Raising a lower bound with T1 and T2 operators, a few at a time: 6 electrons in 5 orbitals of oxazole with its C1–H6 bond stretched to 1.20 Å, with one electron removed

Oxazole (C₃H₃NO, SMILES c1cocn1, with its heavy atoms numbered from the left), with its C1–H6 bond stretched from 1.07 to 1.20 Å. Bond lengths in Å: C1–C2 1.36. We keep 6 electrons in 5 atom-centred combinations of RHF/6-31G orbitals, and freeze the other 30. They are 1 = sp(C1→C2), 2 = sp(C2→C1), 3 = sp(N), 4 = sp(C1→H6), 5 = s(H6).

Let a_p and b_p remove an up and a down electron from orbital p, and E_pq = a_p†a_q + b_p†b_q. Then H = Σ h_pq E_pq + ½ Σ (pq|rs) (E_pq E_rs − δ_qr E_ps) is defined by these rounded integrals, with h_pq = h_qp and (pq|rs) = (qp|rs) = (rs|pq). Any others are set to zero. That can drop small repulsion integrals, apart from their mean field, which we add to h. With that and the rounding, this H is only a model of the active space. Energies are in millihartree.
h11 = −2556, h22 = −2133, h33 = −2312, h44 = −2583, h55 = −1896, h12 = −621, h13 = 77, h14 = −57, h15 = −36, h23 = −9, h24 = −24, h25 = −60, h34 = −42, h35 = 11, h45 = −333
(11|11) = 839, (11|22) = 545, (11|33) = 287, (11|44) = 644, (11|55) = 348, (22|22) = 840, (22|33) = 225, (22|44) = 389, (22|55) = 247, (33|33) = 768, (33|44) = 291, (33|55) = 216, (44|44) = 805, (44|55) = 474, (55|55) = 792
(12|12) = 15, (13|13) = 2, (14|14) = 59, (15|15) = 6, (24|24) = 12, (34|34) = 2, (45|45) = 12
(11|12) = 23, (11|13) = 8, (11|14) = 5, (11|15) = 30, (11|23) = −7, (11|24) = −2, (11|25) = −4, (11|45) = −26, (22|12) = 25, (22|13) = 3, (22|14) = 3, (22|15) = 20, (22|23) = −10, (22|24) = −49, (22|25) = −7, (22|34) = 5, (22|45) = −10, (33|12) = −3, (33|13) = 5, (33|14) = −27, (33|15) = 6, (33|24) = 8, (33|34) = −7, (33|35) = 7, (33|45) = −4, (44|12) = −9, (44|13) = 7, (44|14) = 12, (44|15) = 7, (44|23) = −5, (44|24) = 35, (44|25) = −3, (44|34) = −13, (44|35) = −2, (44|45) = −5, (55|12) = −4, (55|13) = 2, (55|14) = 10, (55|15) = −24, (55|24) = 21, (55|25) = −4, (55|34) = −6, (55|35) = −6, (55|45) = 11
(12|14) = 4, (12|15) = 2, (12|24) = −5, (12|34) = 2, (13|14) = 4, (14|15) = −7, (14|24) = −4, (14|45) = 4, (15|24) = −2, (15|45) = −3, (24|34) = −2

Here we take one electron away, and keep the same orbitals and geometry.

E₀ is the lowest energy of this finite-basis H for N↑ = 3 up and N↓ = 2 down electrons. Write u_p = a_p†a_p and d_p = b_p†b_p for the occupations. ⟨H⟩ is linear in the moments, the expectation values of normal-ordered products, which make up the reduced density matrices (RDMs). As H is real, we can take the state to be real, so that a product and its adjoint have the same moment. Minimizing ⟨H⟩ over all values of the moments that meet a chosen set of necessary conditions is a semidefinite program, and gives a lower bound (the variational 2-RDM method, or bootstrap).

The N-representability conditions that we impose are:
- Sum rules: ⟨(N↑ − 3)X⟩ = ⟨(N↓ − 2)X⟩ = 0, where X is 1, a_p†a_q or b_p†b_q.
- The square O†O has ⟨O†O⟩ ≥ 0 for every real combination O of the operators in a chosen basis, so that their moment matrix ⟨A†B⟩ is positive semidefinite. It has a block for each way of changing N↑ and N↓: a†a (with b†b and 1), a†b, b†a, aa, ba, bb, a†a†, a†b†, b†b†, a, b, a† and b†. Complete blocks give the P (pair), Q (hole pair) and G (particle–hole) conditions.

For a cubic operator O, the three-body terms cancel in the anticommutator {O†, O} = O†O + OO†, which we take as its square. So ⟨{O†, O}⟩ ≥ 0 is one more condition on the same moments (Erdahl). Cubic operators in the basis get blocks of their own, with entries ⟨{A†, B}⟩. The blocks are a†aa (with b†ba), b†bb (with a†ba), a†bb and b†aa, which if complete give the T2 condition, and aaa, baa, bba and bbb, which give T1. As in the T2′ condition, blocks a†aa and b†bb can also take linear operators L′ and L″, through ⟨(O + L′)†(O + L′) + (O + L″)(O + L″)†⟩ ≥ 0.

This H is small enough to diagonalize, so we do that first. To make a trial state, we take the main kets of the exact lowest state, and optimize and round their amplitudes. This trial state, which we don't normalize, gives an upper bound. In its kets, pq creates the singlet pair a_p†b_q† + a_q†b_p†, pp creates a_p†b_p†, and a lone p creates a_p†.
ψ = 500|12 44 3⟩ + 474|12 45 3⟩ + 456|22 44 3⟩ + 448|11 44 3⟩ + 443|11 45 3⟩ + 402|22 45 3⟩ + 296|11 55 3⟩ + 293|12 55 3⟩ + 235|22 55 3⟩ − 206|12 33 4⟩ − 196|11 33 4⟩ − 183|11 33 5⟩ − 175|12 33 5⟩ − 172|22 33 4⟩ + 156|33 44 2⟩ − 139|22 33 5⟩ + 138|33 44 1⟩ + 127|33 45 2⟩ + 125|33 45 1⟩ + 77|33 55 1⟩ + 74|33 55 2⟩ + 38|11 44 2⟩ + 38|11 45 2⟩ − 34|22 44 1⟩ − 33|22 45 1⟩ + 30|15 44 3⟩ − 28|14 55 3⟩ − 24|11 23 4⟩ + 24|11 55 2⟩ − 23|11 23 5⟩ − 23|14 22 3⟩ − 23|35 44 2⟩ − 21|12 44 5⟩ + 21|13 22 4⟩ − 20|13 44 2⟩ − 20|22 55 1⟩ + 19|13 24 5⟩ − 18|11 34 5⟩ − 18|11 44 5⟩ + 18|13 22 5⟩ + 18|15 34 2⟩ − 18|22 44 5⟩ − 18|24 55 3⟩ + 15|11 24 3⟩ − 15|15 22 3⟩ − 15|22 34 5⟩ − 11|11 22 3⟩ + 11|12 55 4⟩ + 11|33 44 5⟩ + 10|11 55 4⟩ + 10|13 44 5⟩ − 10|13 55 2⟩ + 10|22 55 4⟩ − 10|23 44 5⟩ − 9|44 55 3⟩ − 8|11 33 2⟩ + 7|15 33 2⟩ − 7|24 33 5⟩ + 7|34 55 2⟩ − 6|13 55 4⟩ − 6|14 25 3⟩ + 6|22 33 1⟩ − 4|11 22 4⟩ + 4|11 25 3⟩
Its energy is U ≈ −9551.549, and its correlation energy, counted from the determinant of its most occupied natural orbitals, is 27. The orbitals hold 1.02, 0.95, 1.11, 1.16 and 0.76 electrons. By the gap we mean U minus the lower bound, and by a gain or loss a rise or fall of the lower bound. We also use E₀ to judge our progress and decide when to stop.

We start with every linear and quadratic operator in the basis. The bound is then −9552.630.

At each step we look for single operators or small groups that would rule out the current minimizer, and shortlist them, mainly by cheap estimates that use ψ. We try each candidate by solving again, and keep the one that raises the bound most per operator. Those that we show or work through are picked afterwards: the winner, and a sample that favours large gains and violations. Choices are made before rounding, and ties or very near ties are broken arbitrarily. Gains, losses and computed bounds follow from the rounded gaps, so a very small gain or loss shows as zero. Moments, matrix entries, weights and other diagnostics are each rounded from unrounded values, so they can disagree in the last digits, or show as zero when small. Numbers are computed in floating point unless they are called proved. Proved bounds are rounded outwards, and the windows between them come from the printed numbers, as do percentages. By the minimizer we mean the optimal moments, taken near their analytic centre if they aren't unique.

The dual solution is a certificate: it writes ⟨H⟩ as the bound plus nonnegative terms, such as weighted squares. A term's slack is its value in ψ, so the slacks add up to the gap and show where the bound, or ψ, falls short. In a tight certificate, an operator's square can therefore have a large weight only if the operator nearly annihilates ψ. A certificate's split into squares isn't unique, so squares that we quote in different places can come from different splits.

Step 1. The gap is 1.081. We try 8 candidates, and show 4.
Terms with most slack, taking at most one from each block: the square of u2 + 0.89 u1 + 0.56 d2 − 1.03 + … with weight 254 has 0.37; the square of a1†b1 + 0.74 a2†b2 − 0.37 a4†b4 − 0.26 a2†b3 + … with weight 245 has 0.11.
Gains from some candidates: b1†a5a3, b2†a5a3, b2†a5a4, b3†a5a1 and b3†a5a4 → 0.001; b3†a5a1, b3†a5a4, b4†a5a1, b4†a5a4 and b5†a5a1 → 0.000; b4a4a2, b1a5a2, b4a4a3, b1a5a4 and b5a5a4 → 0.030; b4a4a2, b1a5a2, b4a4a3 and b5a5a4 → 0.014.
A larger group can help where its members can't. So when progress is slow, we may also add many of a block's operators at once, and repeatedly drop those that the certificate needs least. Of the groups along the way that are small enough for one step (never over 14) and keep over 15% of the gain that the pruning starts with, we take the one that gains most per operator. Blocks that are hardly violated or lack fewer than four operators are left out. A dash means that the operators added gain too little to be worth pruning, or that pruning left no such group. In blocks a†aa and b†bb the pruning starts from only 64 of the missing operators.
block | lowest eigenvalue if complete | missing operators | gain from all | group left by pruning | its gain | per operator
a†aa | −0.0021 | 185 | 1.032 | – | – | –
b†bb | −0.0020 | 185 | 1.031 | – | – | –
a†bb | −0.00088 | 50 | 0.709 | – | – | –
b†aa | −0.0010 | 50 | 0.645 | b1†a5a1, b2†a4a1, b2†a4a2, b3†a2a1, b3†a3a1, b3†a5a1, b3†a4a3, b3†a5a4, b4†a2a1, b4†a4a2, b4†a5a4, b5†a2a1, b5†a4a2 | 0.168 | 0.013
baa | −0.0010 | 50 | 0.805 | b2a2a1, b5a2a1, b2a4a1, b2a5a1, b1a3a2, b1a4a2, b2a4a2, b3a4a2, b4a4a2, b1a5a2, b5a5a2, b5a4a3, b5a5a4 | 0.172 | 0.013
bba | −0.0010 | 50 | 0.885 | – | – | –
We keep b2a2a1, b5a2a1, b2a4a1, b2a5a1, b1a3a2, b1a4a2, b2a4a2, b3a4a2, b4a4a2, b1a5a2, b5a5a2, b5a4a3 and b5a5a4.

If a square averages to −v at the minimizer, forcing it up to zero should raise the bound by about kv²/2, where k is its stiffness. A new operator often gains more than that, since it allows other squares too. One extra solve gives the stiffness of every square: 1/k = gᵀ(∇²Φ)⁻¹g, where g is the gradient of that average with respect to the independent moments, and Φ = −μ Σ log det is the interior-point solver's barrier, summed over the blocks and scalar inequalities, at the central path's point with μ = gap/200.

Step 2. The gap is 0.909. We try 29 candidates, and show 11.
Slack in each block or other part of the certificate, leaving out any that rounds to zero: a†a 0.43, a†b 0.13, b†a 0.02, ba 0.07, bb 0.12, a†a† 0.01, a†b† 0.05, baa 0.08.
The minimizer has ⟨u2d5⟩ = 0.1674 (0.1688 in ψ). For A = b5a2a1, B = b5a3a2, C = b2a5a1 and D = b4a4a2,
⟨{A†, A}⟩ = 1 − ⟨u1⟩ − ⟨u2⟩ − ⟨d5⟩ + ⟨u1u2⟩ + ⟨u1d5⟩ + ⟨u2d5⟩ = 0.001410
⟨{A†, B}⟩ = ⟨a1†a3⟩ − ⟨u2a1†a3⟩ − ⟨d5a1†a3⟩ = 0.01378, ⟨{B†, B}⟩ = 1 − ⟨u2⟩ − ⟨u3⟩ − ⟨d5⟩ + ⟨u2u3⟩ + ⟨u2d5⟩ + ⟨u3d5⟩ = 0.1668
⟨{A†, C}⟩ = ⟨a2†b5†b2a5⟩ = −0.00699, ⟨{B†, C}⟩ = 0, ⟨{C†, C}⟩ = 1 − ⟨u1⟩ − ⟨u5⟩ − ⟨d2⟩ + ⟨u1u5⟩ + ⟨u1d2⟩ + ⟨u5d2⟩ = 0.279
⟨{A†, D}⟩ = −⟨a1†b5†b4a4⟩ = 0.00659, ⟨{B†, D}⟩ = ⟨a3†b5†b4a4⟩ = 0.0070, ⟨{C†, D}⟩ = 0, ⟨{D†, D}⟩ = 1 − ⟨u2⟩ − ⟨u4⟩ − ⟨d4⟩ + ⟨u2u4⟩ + ⟨u2d4⟩ + ⟨u4d4⟩ = 0.224
So O = A − 0.08B + 0.03C − 0.03D has ⟨{O†, O}⟩ = −0.000056, against 0.00029 in ψ.
Adding b5a3a2 would give the enlarged matrix the lowest eigenvalue −0.00038, whose eigenvector's square has stiffness 550000, which suggests a gain of 0.040. It gains 0.040.
Gains from other candidates: b4a2a1, b5a4a2 and b2a5a2 → 0.085; b3a3a1 → 0.034; b5a3a1 → 0.039; b5a5a1 → 0.018; b3a3a2 → 0.035; b4a3a2 → 0.034; b5a4a2 → 0.017; b5a5a3 → 0.011; b2a5a4 → 0.007; b3a5a4 → 0.005.
We keep b5a3a2, which takes three electrons from sp(C2→C1), sp(N) and s(H6). To see why b5a2a1 and b5a3a2 go together, note that b5a2a1|11 45 2⟩ = b5a3a2|12 45 3⟩. These kets have amplitudes 38 and 474 in ψ, so they cancel in b5a2a1 − 0.08 b5a3a2. Its square averages to 0.00038 in ψ, against 0.0016 for b5a2a1 alone. The new certificate has b5a3a2 in the square of b5a2a1 − 0.61 b5a5a4 + 0.3 b2a5a1 − 0.08 b5a3a2 + …, with weight 134.

Step 3. The gap is 0.869. We try 31 candidates, and show 10.
add | lowest eigenvector of the enlarged matrix | eigenvalue −v | eigenvector's square in ψ | k | kv²/2 | gain
b3a2a1 | 0.8 b3a2a1 + 0.5 b2a2a1 + 0.2 b1a5a2 − 0.2 b2a5a1 + … | −0.00028 | 0.00020 | 340000 | 0.013 | 0.025
b4a2a1, b5a4a2, b2a5a2 | 0.6 b4a2a1 − 0.4 b1a4a2 + 0.4 b1a5a2 − 0.3 b2a5a1 + … | −0.00051 | 0.00016 | 430000 | 0.056 | 0.077
b1a4a1 | 0.4 b2a5a1 − 0.4 b1a5a2 − 0.4 b1a4a1 + 0.4 b2a4a2 + … | −0.00036 | 0.00022 | 130000 | 0.008 | 0.015
b3a4a1 | 0.6 b5a2a1 + 0.5 b2a2a1 + 0.4 b2a5a1 + 0.2 b3a4a1 + … | −0.00010 | 0.00022 | 1300000 | 0.007 | 0.013
b5a4a1 | 0.7 b5a2a1 + 0.4 b2a5a1 − 0.3 b1a5a2 − 0.2 b5a4a1 + … | −0.00019 | 0.000092 | 1200000 | 0.022 | 0.031
b4a5a1 | 0.8 b5a2a1 + 0.3 b2a5a1 + 0.2 b4a4a2 − 0.2 b4a5a1 + … | −0.00017 | 0.00010 | 1300000 | 0.019 | 0.030
b2a5a2 | 0.5 b2a5a1 + 0.4 b1a4a2 − 0.4 b1a5a2 − 0.08 b2a5a2 + … | −0.000050 | 0.00014 | 2600000 | 0.003 | 0.007
b2a5a3 | 0.7 b5a2a1 − 0.4 b5a5a4 + 0.3 b2a4a1 + 0.06 b2a5a3 + … | −0.00014 | 0.00016 | 1200000 | 0.012 | 0.019
b3a5a3 | 0.7 b5a2a1 − 0.5 b5a5a4 + 0.3 b2a4a1 − 0.2 b3a5a3 + … | −0.00011 | 0.00016 | 1300000 | 0.008 | 0.013
b1a5a4 | 0.6 b1a5a4 − 0.5 b5a5a4 + 0.4 b5a2a1 + 0.4 b2a5a1 + … | −0.00025 | 0.000045 | 490000 | 0.015 | 0.029
We keep b5a4a1, which takes three electrons from sp(C1→C2), sp(C1→H6) and s(H6).

Step 4. The gap is 0.838. We try 30 candidates, and show 9.
add | eigenvector | −v | in ψ | k | kv²/2 | gain
b3a2a1 | 0.7 b3a2a1 + 0.5 b2a2a1 + 0.2 b1a5a2 − 0.2 b2a5a1 + … | −0.00027 | 0.00019 | 340000 | 0.012 | 0.025
b4a2a1, b5a4a2, b2a5a2 | 0.7 b4a2a1 − 0.4 b1a4a2 + 0.3 b1a5a2 − 0.3 b2a5a1 + … | −0.00054 | 0.00017 | 420000 | 0.061 | 0.071
b4a2a1, b2a5a2 | 0.7 b4a2a1 − 0.4 b1a4a2 + 0.3 b1a5a2 − 0.3 b2a5a1 + … | −0.00038 | 0.00019 | 400000 | 0.029 | 0.044
b1a4a1 | 0.5 b1a5a2 − 0.5 b2a5a1 + 0.4 b1a4a1 − 0.4 b2a4a2 + … | −0.00049 | 0.00018 | 110000 | 0.013 | 0.020
b4a4a1 | 0.7 b2a2a1 + 0.3 b1a5a2 − 0.3 b2a5a1 − 0.1 b4a4a1 + … | −0.00010 | 0.00010 | 1500000 | 0.008 | 0.015
b4a5a1 | 0.7 b5a2a1 − 0.5 b5a5a4 − 0.3 b4a5a1 − 0.2 b2a4a2 + … | −0.00010 | 0.00011 | 960000 | 0.005 | 0.011
b2a3a2 | 0.4 b5a2a1 + 0.4 b2a2a1 + 0.4 b2a3a2 − 0.3 b1a3a2 + … | −0.00011 | 0.00010 | 830000 | 0.005 | 0.012
b3a4a3 | 0.7 b5a2a1 + 0.4 b2a4a1 − 0.4 b1a4a2 − 0.1 b3a4a3 + … | −0.00010 | 0.00013 | 1300000 | 0.007 | 0.010
b5a5a3 | 0.6 b5a5a3 + 0.4 b2a5a1 − 0.4 b5a4a3 − 0.4 b1a5a2 + … | −0.00011 | 0.00012 | 530000 | 0.003 | 0.007
We keep b3a2a1, which takes three electrons from sp(C1→C2), sp(C2→C1) and sp(N).

Step 5. The gap is 0.813. We try 34 candidates, and show 10.
add | eigenvector | −v | in ψ | k | kv²/2 | gain
b4a2a1 | 0.7 b4a2a1 + 0.4 b1a5a2 − 0.3 b2a5a1 − 0.3 b2a2a1 + … | −0.00023 | 0.00020 | 450000 | 0.012 | 0.023
b4a2a1, b1a5a1 | 0.7 b4a2a1 − 0.3 b2a2a1 + 0.3 b1a5a2 − 0.3 b2a5a1 + … | −0.00036 | 0.00015 | 420000 | 0.027 | 0.039
b4a2a1, b5a4a2, b2a5a2 | 0.7 b4a2a1 − 0.3 b1a4a2 + 0.3 b1a5a2 − 0.3 b2a5a1 + … | −0.00049 | 0.00017 | 400000 | 0.048 | 0.064
b4a2a1, b2a5a2 | 0.7 b4a2a1 − 0.3 b1a4a2 + 0.3 b1a5a2 − 0.3 b2a5a1 + … | −0.00039 | 0.00020 | 380000 | 0.029 | 0.043
b1a4a1 | 0.4 b2a5a1 − 0.4 b1a5a2 − 0.4 b1a4a1 + 0.4 b2a4a2 + … | −0.00039 | 0.00016 | 120000 | 0.009 | 0.014
b4a5a1 | 0.8 b5a2a1 − 0.4 b5a5a4 − 0.3 b4a5a1 + 0.2 b3a2a1 + … | −0.000089 | 0.00010 | 900000 | 0.004 | 0.009
b3a5a2 | 0.6 b5a2a1 + 0.4 b1a5a2 + 0.4 b3a2a1 − 0.1 b3a5a2 + … | −0.00011 | 0.00011 | 1700000 | 0.010 | 0.017
b5a5a3 | 0.6 b5a5a3 − 0.4 b3a2a1 − 0.4 b5a4a3 + 0.4 b5a5a4 + … | −0.000084 | 0.00011 | 700000 | 0.002 | 0.004
b2a5a4 | 0.6 b2a5a4 + 0.4 b3a2a1 + 0.4 b5a2a1 + 0.3 b2a4a1 + … | −0.00016 | 0.000091 | 670000 | 0.009 | 0.020
b3a5a4 | 0.7 b3a5a4 + 0.5 b3a2a1 − 0.4 b5a2a1 − 0.2 b2a4a1 + … | −0.00019 | 0.00017 | 900000 | 0.016 | 0.024
We keep b3a5a4, which takes three electrons from sp(N), sp(C1→H6) and s(H6).

Step 6. The gap is 0.789. We try 34 candidates, and show 7.
Terms with most slack: the square of u1 + 0.99 u2 + 0.83 d1 − 1.64 + … with weight 132 has 0.19; the square of b5b4 − 0.95 b2b1 + 0.22 b5b3 + 0.19 b3b1 + … with weight 265 has 0.11.
Gains from some candidates: b4a2a1 → 0.021; b4a2a1, b1a5a1, b2a5a2, b4a5a2 and b4a5a4 → 0.113; b4a2a1, b5a5a1 and b2a5a2 → 0.057; b1a4a1 → 0.019; b3a5a3 → 0.009; b1a5a4 → 0.013; b4b2a1, b2b1a4, b3b2a4, b4b2a4 and b4b2a5 → 0.001.
We again add many operators at once and prune them. In blocks a†aa and b†bb the pruning starts from only 64 of the missing operators.
block | lowest eigenvalue if complete | missing operators | gain from all | group left by pruning | its gain | per operator
a†aa | −0.0014 | 185 | 0.740 | – | – | –
b†bb | −0.0018 | 185 | 0.739 | – | – | –
a†bb | −0.00082 | 50 | 0.506 | – | – | –
b†aa | −0.00060 | 50 | 0.378 | – | – | –
baa | −0.00066 | 33 | 0.513 | b4a2a1, b1a4a1, b1a5a1, b4a5a4 | 0.100 | 0.025
bba | −0.00081 | 50 | 0.643 | – | – | –
We keep b4a2a1, b1a4a1, b1a5a1 and b4a5a4.

Step 7. The gap is 0.689. We try 31 candidates, and show 8.
add | eigenvector | −v | in ψ | k | kv²/2 | gain
b1a2a1 | 0.7 b1a2a1 + 0.3 b2a4a2 + 0.3 b5a2a1 − 0.3 b1a4a1 + … | −0.00013 | 0.000074 | 770000 | 0.007 | 0.011
b3a5a1, b1a4a3 | 0.5 b1a4a2 − 0.4 b4a2a1 − 0.4 b2a4a1 − 0.2 b2a5a1 + … | −0.00029 | 0.00015 | 700000 | 0.029 | 0.060
b5a5a1 | 0.4 b1a4a2 − 0.4 b2a4a1 − 0.3 b2a4a2 + 0.2 b5a5a1 + … | −0.00020 | 0.00012 | 460000 | 0.009 | 0.015
b2a5a2 | 0.5 b4a5a4 − 0.4 b2a5a2 − 0.4 b4a2a1 + 0.3 b1a5a1 + … | −0.00023 | 0.00020 | 370000 | 0.010 | 0.015
b4a5a2 | 0.5 b1a4a2 − 0.4 b2a4a1 − 0.4 b2a4a2 + 0.2 b4a5a2 + … | −0.00013 | 0.00011 | 660000 | 0.006 | 0.012
b2a4a3 | 0.5 b3a2a1 − 0.4 b1a4a2 − 0.3 b4a5a4 + 0.06 b2a4a3 + … | −0.00018 | 0.00016 | 820000 | 0.013 | 0.026
b1a5a3 | 0.5 b3a2a1 − 0.4 b4a5a4 + 0.3 b2a5a1 + 0.07 b1a5a3 + … | −0.00019 | 0.00016 | 810000 | 0.015 | 0.029
b2a5a3 | 0.6 b3a2a1 − 0.3 b4a5a4 − 0.3 b1a4a2 + 0.07 b2a5a3 + … | −0.00018 | 0.00017 | 840000 | 0.014 | 0.027
We keep b3a5a1 and b1a4a3.

Step 8. The gap is 0.629. We try 29 candidates, and show 6.
add | eigenvector | −v | in ψ | k | kv²/2 | gain
b4a4a1, b5a5a1, b4a3a2 | 0.4 b4a2a1 − 0.4 b1a4a2 + 0.3 b3a2a1 − 0.3 b5a5a1 + … | −0.00030 | 0.000066 | 490000 | 0.022 | 0.062
b4a5a1 | 0.5 b4a5a1 + 0.4 b5a5a4 − 0.4 b5a4a1 − 0.3 b5a2a1 + … | −0.00019 | 0.000061 | 540000 | 0.010 | 0.011
b3a3a2 | 0.6 b3a2a1 + 0.6 b4a2a1 − 0.3 b3a3a2 − 0.2 b1a4a2 + … | −0.00013 | 0.00012 | 1300000 | 0.011 | 0.019
b3a3a2, b4a5a2, b5a5a3 | 0.4 b1a4a2 + 0.4 b5a5a3 − 0.3 b2a4a1 − 0.3 b4a2a1 + … | −0.00031 | 0.000077 | 450000 | 0.022 | 0.049
b5a4a2 | 0.5 b1a4a2 − 0.5 b2a4a1 − 0.3 b4a4a2 + 0.2 b5a4a2 + … | −0.00019 | 0.000076 | 540000 | 0.010 | 0.014
b2a5a2 | 0.4 b4a5a4 − 0.4 b2a5a2 + 0.4 b1a5a1 − 0.4 b4a2a1 + … | −0.00019 | 0.00019 | 320000 | 0.006 | 0.007
We keep b4a4a1, b5a5a1 and b4a3a2. Note that b4a2a1|11 44 2⟩ = b4a3a2|12 44 3⟩. These kets have amplitudes 38 and 500 in ψ, so they cancel in b4a2a1 − 0.076 b4a3a2. Its square averages to 0.00061 in ψ, against 0.0023 for b4a2a1 alone.

Step 9. The gap is 0.567. We try 28 candidates, and show 7.
add | eigenvector | −v | in ψ | k | kv²/2 | gain
b3a3a1 | 0.5 b3a3a1 + 0.4 b4a5a4 − 0.4 b3a2a1 + 0.3 b1a4a2 + … | −0.000083 | 0.00013 | 1000000 | 0.003 | 0.009
b4a5a1 | 0.5 b4a5a1 − 0.5 b5a4a1 − 0.3 b2a5a1 + 0.3 b5a5a4 + … | −0.00023 | 0.000067 | 420000 | 0.011 | 0.017
b2a5a2 | 0.6 b4a2a1 + 0.4 b2a5a2 − 0.4 b1a5a1 − 0.3 b5a5a1 + … | −0.00034 | 0.00013 | 350000 | 0.020 | 0.026
b3a5a2 | 0.4 b2a4a2 − 0.4 b2a5a1 − 0.4 b4a5a4 − 0.1 b3a5a2 + … | −0.000056 | 0.00010 | 760000 | 0.001 | 0.003
b4a5a2 | 0.4 b2a2a1 − 0.4 b5a5a1 + 0.4 b4a5a2 + 0.3 b3a2a1 + … | −0.00022 | 0.00011 | 410000 | 0.010 | 0.020
b3a4a3 | 0.4 b4a4a2 − 0.3 b3a4a3 + 0.3 b4a5a4 + 0.3 b2a4a2 + … | −0.000037 | 0.000092 | 1100000 | 0.001 | 0.002
b4a5a3 | 0.5 b5a4a3 − 0.5 b4a5a3 + 0.3 b5a5a4 − 0.3 b4a2a1 + … | −0.00011 | 0.00011 | 640000 | 0.004 | 0.006
We keep b2a5a2, which takes three electrons from sp(C2→C1) and s(H6). Note that (b2a5a2)†|11 44 3⟩ = (b1a4a2)†|12 45 3⟩. These kets have amplitudes 448 and 474 in ψ, so they cancel in the adjoint of b2a5a2 − 0.95 b1a4a2. Its square averages to 0.044 in ψ, against 0.22 for b2a5a2 alone. The new certificate has b2a5a2 in the square of b4a2a1 + 0.92 b2a2a1 − 0.9 b4a5a4 + 0.68 b2a5a2 − 0.67 b1a4a2 + …, with weight 29.

Step 10. The gap is 0.541. We try 28 candidates, and show 8.
Terms with most slack: the square of b2b1 − 0.89 b5b4 − 0.21 b3b1 − 0.19 b5b3 + … with weight 264 has 0.11; the square of d1 + 0.61 u1 + 0.59 d2 − 1.03 + … with weight 114 has 0.08.
add | eigenvector | −v | in ψ | k | kv²/2 | gain
b3a4a1 | 0.4 b1a4a2 − 0.4 b2a4a1 + 0.3 b3a4a1 − 0.3 b2a5a1 + … | −0.00015 | 0.00012 | 540000 | 0.006 | 0.009
b3a4a1, b2a3a2, b3a5a2 | 0.4 b4a5a4 − 0.4 b4a4a2 − 0.3 b2a3a2 + 0.3 b3a4a1 + … | −0.00025 | 0.000060 | 440000 | 0.014 | 0.036
b4a5a1 | 0.5 b4a5a1 − 0.4 b5a4a1 − 0.4 b2a5a1 + 0.3 b1a5a2 + … | −0.00021 | 0.000057 | 600000 | 0.013 | 0.018
b2a3a2 | 0.5 b2a3a2 − 0.4 b1a3a2 + 0.4 b2a2a1 − 0.3 b2a4a1 + … | −0.00013 | 0.00010 | 610000 | 0.005 | 0.007
b4a5a2 | 0.4 b2a2a1 + 0.4 b4a5a2 − 0.4 b5a5a1 + 0.3 b3a2a1 + … | −0.00027 | 0.000088 | 390000 | 0.014 | 0.023
b1a5a3 | 0.4 b2a5a1 − 0.4 b1a5a2 − 0.4 b5a5a4 + 0.1 b1a5a3 + … | −0.000068 | 0.00011 | 1800000 | 0.004 | 0.008
b2a5a3 | 0.4 b2a5a1 − 0.4 b1a4a2 + 0.4 b3a2a1 + 0.06 b2a5a3 + … | −0.000044 | 0.00011 | 2300000 | 0.002 | 0.005
b1a5a4 | 0.7 b5a5a4 − 0.5 b1a5a4 + 0.3 b1a4a2 − 0.3 b2a4a1 + … | −0.000091 | 0.000051 | 540000 | 0.002 | 0.006
We keep b4a5a2, which takes three electrons from sp(C2→C1), sp(C1→H6) and s(H6).

Step 11. The gap is 0.518. We try 27 candidates, and show 4.
Gains from some candidates: b4a5a1 → 0.013; b4a5a1, b5a4a2 and b1a5a4 → 0.040; b5a4a2 → 0.011; b2a4a3 → 0.002.
We again add many operators at once and prune them. In blocks a†aa and b†bb the pruning starts from only 64 of the missing operators.
block | lowest eigenvalue if complete | missing operators | gain from all | group left by pruning | its gain | per operator
a†aa | −0.0010 | 185 | 0.469 | – | – | –
b†bb | −0.0014 | 185 | 0.468 | – | – | –
a†bb | −0.00063 | 50 | 0.324 | – | – | –
b†aa | −0.00042 | 50 | 0.162 | – | – | –
baa | −0.00041 | 22 | 0.242 | b1a2a1, b1a3a1, b2a3a1, b3a4a1, b4a5a1, b2a3a2, b5a4a2, b4a4a3, b5a5a3, b1a5a4 | 0.162 | 0.016
bba | −0.00066 | 50 | 0.413 | b2b1a1, b3b1a1, b5b1a1, b2b1a2, b3b1a2, b5b1a4, b4b3a4, b5b4a4, b5b3a5, b5b4a5 | 0.092 | 0.0092
We keep b1a2a1, b1a3a1, b2a3a1, b3a4a1, b4a5a1, b2a3a2, b5a4a2, b4a4a3, b5a5a3 and b1a5a4.

Step 12. The gap is 0.356. We try 12 candidates, and show 8.
Slack by part: a†a 0.086, a†b 0.029, b†a 0.004, ba 0.016, bb 0.121, a†b† 0.015, baa 0.085.
Terms with most slack: the square of b2b1 − 0.82 b5b4 − 0.18 b3b1 + 0.17 b4b3 + … with weight 307 has 0.11; the square of d4 + u4 − 0.87 b4†b5 − 0.92 + … with weight 122 has 0.032.
add | eigenvector | −v | in ψ | k | kv²/2 | gain
b4a3a1 | 0.4 b4a2a1 − 0.4 b3a2a1 + 0.3 b2a3a1 − 0.06 b4a3a1 + … | −0.000013 | 0.000032 | 4800000 | <0.001 | 0.002
b5a3a1 | 0.4 b3a2a1 − 0.3 b2a3a1 + 0.3 b4a5a1 + 0.08 b5a3a1 + … | −0.000016 | 0.000036 | 6000000 | 0.001 | 0.003
b3a4a3 | 0.6 b3a5a4 + 0.3 b4a4a2 + 0.3 b4a5a4 − 0.3 b3a4a3 + … | −0.000035 | 0.000029 | 1600000 | 0.001 | 0.003
b1a5a3 | 0.4 b5a5a3 − 0.3 b5a2a1 − 0.3 b2a5a1 − 0.1 b1a5a3 + … | −0.000039 | 0.000044 | 2400000 | 0.002 | 0.005
b2a5a3 | 0.3 b5a2a1 − 0.3 b1a4a2 + 0.3 b2a5a1 + 0.08 b2a5a3 + … | −0.000036 | 0.000037 | 3000000 | 0.002 | 0.006
b3a5a3 | 0.5 b3a5a4 + 0.4 b3a2a1 − 0.3 b1a5a2 − 0.2 b3a5a3 + … | −0.000026 | 0.000021 | 2600000 | 0.001 | 0.003
b4a5a3 | 0.5 b4a5a3 − 0.5 b5a5a3 − 0.3 b4a4a3 − 0.3 b5a5a4 + … | −0.000090 | 0.000030 | 1500000 | 0.006 | 0.015
b2a5a4 | 0.7 b2a5a4 − 0.2 b1a5a2 − 0.2 b4a5a1 − 0.2 b4a4a2 + … | −0.00010 | 0.000041 | 1300000 | 0.007 | 0.014
We keep b4a5a3, which takes three electrons from sp(N), sp(C1→H6) and s(H6). Note that b5a5a3|12 55 3⟩ = b4a5a3|12 45 3⟩. These kets have amplitudes 293 and 474 in ψ, so they cancel in b5a5a3 − 0.62 b4a5a3. Its square averages to 0.0037 in ψ, against 0.10 for b5a5a3 alone. The new certificate has b4a5a3 in the square of b5a5a3 + 0.76 b5a5a4 − 0.71 b4a5a3 − 0.6 b1a2a1 + …, with weight 85.

In tables, O combines the new operators, and perhaps some already in the basis, so that its square has a negative average at the minimizer.

Steps 13 and 14, showing only what we keep:
step | gap | add | O | ⟨{O†, O}⟩ | in ψ | gain
13 | 0.341 | b2a5a4 | (no short one found with round coefficients and a sizeable violation) | – | – | 0.012
14 | 0.329 | b2a4a3 | (no short one found with round coefficients and a sizeable violation) | – | – | 0.010

At steps 2, 7 and 13 we also tried adding many operators at once and pruning them, but got no better small group. With 41 operators added, the bound is −9551.868 and the gap is 0.319. We stop here to keep the program small.

To judge what completing one block would gain, we can add up kv²/2 over the negative eigenvectors that it would have at the last minimizer:
block | lowest eigenvalue | Σ kv²/2 | gain
a†aa | −0.0011 | 0.74 | 0.270
b†bb | −0.0013 | 0.92 | 0.269
a†bb | −0.00077 | 0.24 | 0.210
b†aa | −0.000089 | 0.016 | 0.031
aaa | 0 | 0 | 0.000
baa | −0.000094 | 0.017 | 0.043
bba | −0.00077 | 0.32 | 0.237
bbb | 0 | 0 | 0.000
Completing every cubic block would leave a gap of 0.046.

To see which of the first 13 choices still matter, we take each out of the final basis in turn:
operators | gain when added | loss if removed now
b2a2a1, b5a2a1, b2a4a1, b2a5a1, b1a3a2, b1a4a2, b2a4a2, b3a4a2, b4a4a2, b1a5a2, b5a5a2, b5a4a3, b5a5a4 | 0.172 | 0.490
b5a3a2 | 0.040 | 0.014
b5a4a1 | 0.031 | 0.024
b3a2a1 | 0.025 | 0.007
b3a5a4 | 0.024 | 0.003
b4a2a1, b1a4a1, b1a5a1, b4a5a4 | 0.100 | 0.110
b3a5a1, b1a4a3 | 0.060 | 0.037
b4a4a1, b5a5a1, b4a3a2 | 0.062 | 0.055
b2a5a2 | 0.026 | 0.018
b4a5a2 | 0.023 | 0.020
b1a2a1, b1a3a1, b2a3a1, b3a4a1, b4a5a1, b2a3a2, b5a4a2, b4a4a3, b5a5a3, b1a5a4 | 0.162 | 0.187
b4a5a3 | 0.015 | 0.016
b2a5a4 | 0.012 | 0.013

A cheaper search takes the candidate with the highest score per operator at each step, without trying the others. Let −v be the lowest eigenvalue that the candidate's block would have at the minimizer, and s the average in ψ of that eigenvector's square. From the same start, each score picks up to 13 operators, and stops sooner if it finds no candidate that fits. These are its picks, and the gap after each:
By the violation v: b3a5a1, b4a4a2, b3a5a4 and b5a5a4 → 1.077; b2a5a4 → 1.069; b2a5a1 and b1a5a4 → 1.056; b3a5a3 → 1.041; b4a4a3 → 1.027; b5a2a1, b4a5a1, b3a4a2 and b4a5a2 → 0.964.
By the relative violation v/(v + s): b3a5a1, b4a4a2, b3a5a4 and b5a5a4 → 1.077; b2a5a4 → 1.069; b4a4a3 → 1.060; b1a5a2 → 1.039; b1a5a4 → 1.030; b2a4a2 → 1.012; b4a5a4 → 1.001; b2a5a1 → 0.994; b3a4a2 → 0.987; b4a4a1 → 0.975.
By their product v²/(v + s): b3a5a1, b4a4a2, b3a5a4 and b5a5a4 → 1.077; b2a5a1 and b1a5a4 → 1.059; b4a4a3 → 1.030; b4a2a1, b4a4a1, b4a5a1 and b3a4a3 → 0.997; b5a2a1 and b3a4a2 → 0.962.
By the estimate kv²/2, capped at gap × v/(v + s): b3a5a1, b4a4a2, b3a5a4 and b5a5a4 → 1.077; b1a5a2 and b5a5a3 → 1.041; b2a4a2 → 1.023; b4a2a1, b5a2a1 and b4a3a2 → 0.973; b5a4a1, b2a5a1 and b1a4a2 → 0.899.
The search above, which also added many operators at once and pruned them, left 0.909 after 13 operators.

The sum-of-squares certificate for the conditions that we chose, rounded to rational numbers and verified in exact arithmetic, proves E₀ ≥ −9551.869. These are some of its main squares:
weight | operator | slack
379 | b5a5a4 − 0.47 b2a2a1 + 0.23 b1a3a2 − 0.22 b2a3a2 + … | 0.007
293 | b2a2a1 − 0.33 b4a2a1 − 0.25 b1a3a2 + 0.2 b2a3a1 + … | 0.009
203 | b1a2a1 − 0.73 b4a5a4 + 0.38 b2a3a1 + 0.29 b5a5a1 + … | 0.010
194 | b5a2a1 − 0.35 b4a2a1 + 0.28 b2a5a1 − 0.26 b2a5a2 + … | 0.009
146 | b1a4a2 − 0.86 b2a4a1 − 0.37 b4a2a1 − 0.25 b3a4a2 + … | 0.005
121 | b4a2a1 + 0.44 b5a5a3 − 0.44 b2a5a4 − 0.36 b5a4a3 + … | 0.009
Note that b5a5a3|12 55 3⟩ = b5a4a3|12 45 3⟩. These kets have amplitudes 293 and 474 in ψ, so they cancel in b5a5a3 − 0.62 b5a4a3. Its square averages to 0.0037 in ψ, against 0.10 for b5a5a3 alone.

With the trial state, we have proved −9551.869 ≤ E₀ ≤ −9551.549, a window of 0.320, or 1.2% of ψ's correlation energy. Our earlier diagonalization gave E₀ ≈ −9551.595, so the lower bound is off by 0.274 and the upper by 0.046.